A two-dimensional exciton near a dielectric interface in a magnetic field

At the distance d = 3 begins a medium with 9 times the permittivity, so v = 1/r − 0.8/√(r² + 36). In excitonic units the relative motion in the continuum plane has H = −½∇² + V, with V = −v + 0.005r² for equal masses and zero pseudomomentum in a field B = 0.2. Enclose E, the second level with angular momentum m = 0.

Bounds are rounded outwards (lower ones down, upper ones up), and coefficients so as to raise the parabola. Gaps and percentages come from the printed numbers.

Near 0, v ≈ 1/r − 2/15, and far out v ≈ 0.2/r + 14.4/r³. Since V ≥ −1/r, the Coulomb level with one node, n = 3/2, gives E ≥ −1²/(2·1.5²) = −2/9. V is concave in r², so it lies below the parabola −0.1942 + 0.008913r² that touches at r = 4.7. Its frequency is ω = √0.017826, so E ≤ −0.1942 + 3ω ≤ 0.2064.

Some values, each from the unrounded v:
r | r·v | V | parabola
0.09 | 0.988 | −11.0 | −0.194
0.3 | 0.960 | −3.20 | −0.193
0.8 | 0.894 | −1.11 | −0.188
2 | 0.747 | −0.354 | −0.159
3 | 0.642 | −0.169 | −0.114
5 | 0.488 | 0.0274 | 0.0286
8 | 0.360 | 0.275 | 0.376
20 | 0.234 | 1.99 | 3.37

Temple's E ≥ ⟨H⟩ − variance/(ρ − ⟨H⟩) needs a floor ρ under all but two levels of m = 0. Counting nodes in a staircase below V gives ρ = 0.237.

Lehmann's and Ritz's bounds from (1 + (α − 2)r)exp(−αr), with a geometric sequence of α chosen afresh in each row. The moments (uncertified) are Ritz's, and the variance is that of the mixture with the highest Temple bound. Gaps are relative to the last ⟨v⟩.
functions | first α | ratio | ⟨r⟩ | ⟨v⟩ | variance | lower | upper | gap/⟨v⟩ | seconds, given the α
2 | 0.88 | 1.2 | 2.98 | 0.436 | 9.3e-4 | −0.0466 | −0.0432 | 0.0085 | 0.02
3 | 0.63 | 1.2 | 3.03 | 0.411 | 3.7e-4 | −0.04476 | −0.04420 | 0.0014 | 0.02
4 | 0.7 | 1.2 | 3.04 | 0.398 | 6.2e-5 | −0.04451 | −0.04440 | 2.8e-4 | 0.03
6 | 0.6 | 1.2 | 3.04 | 0.399 | 5.1e-6 | −0.044442 | −0.044430 | 3.0e-5 | 0.04
9 | 0.7 | 1.2 | 3.04 | 0.398 | 1.6e-7 | −0.04443238 | −0.04443186 | 1.3e-6 | 0.2
13 | 0.6 | 1.2 | 3.04 | 0.398 | 6.0e-9 | −0.044431939 | −0.044431918 | 5.3e-8 | 0.07

So −0.044431939 ≤ E ≤ −0.044431918. Half of the variance comes from r < 1.3 with two functions, and from r < 6.7 with 13. Relative to ⟨v⟩, the earlier lower bound falls short of the best upper one by 45% (Coulomb).

Varying B:
B | parabola | lower | upper
0.07 | 0.06435 | −0.09871 | −0.09870
0.14 | 0.1393 | −0.07378 | −0.07377
0.2 | 0.2064 | −0.04444 | −0.04443
0.28 | 0.2988 | 0.00274 | 0.00275
0.56 | 0.6388 | 0.21309 | 0.21314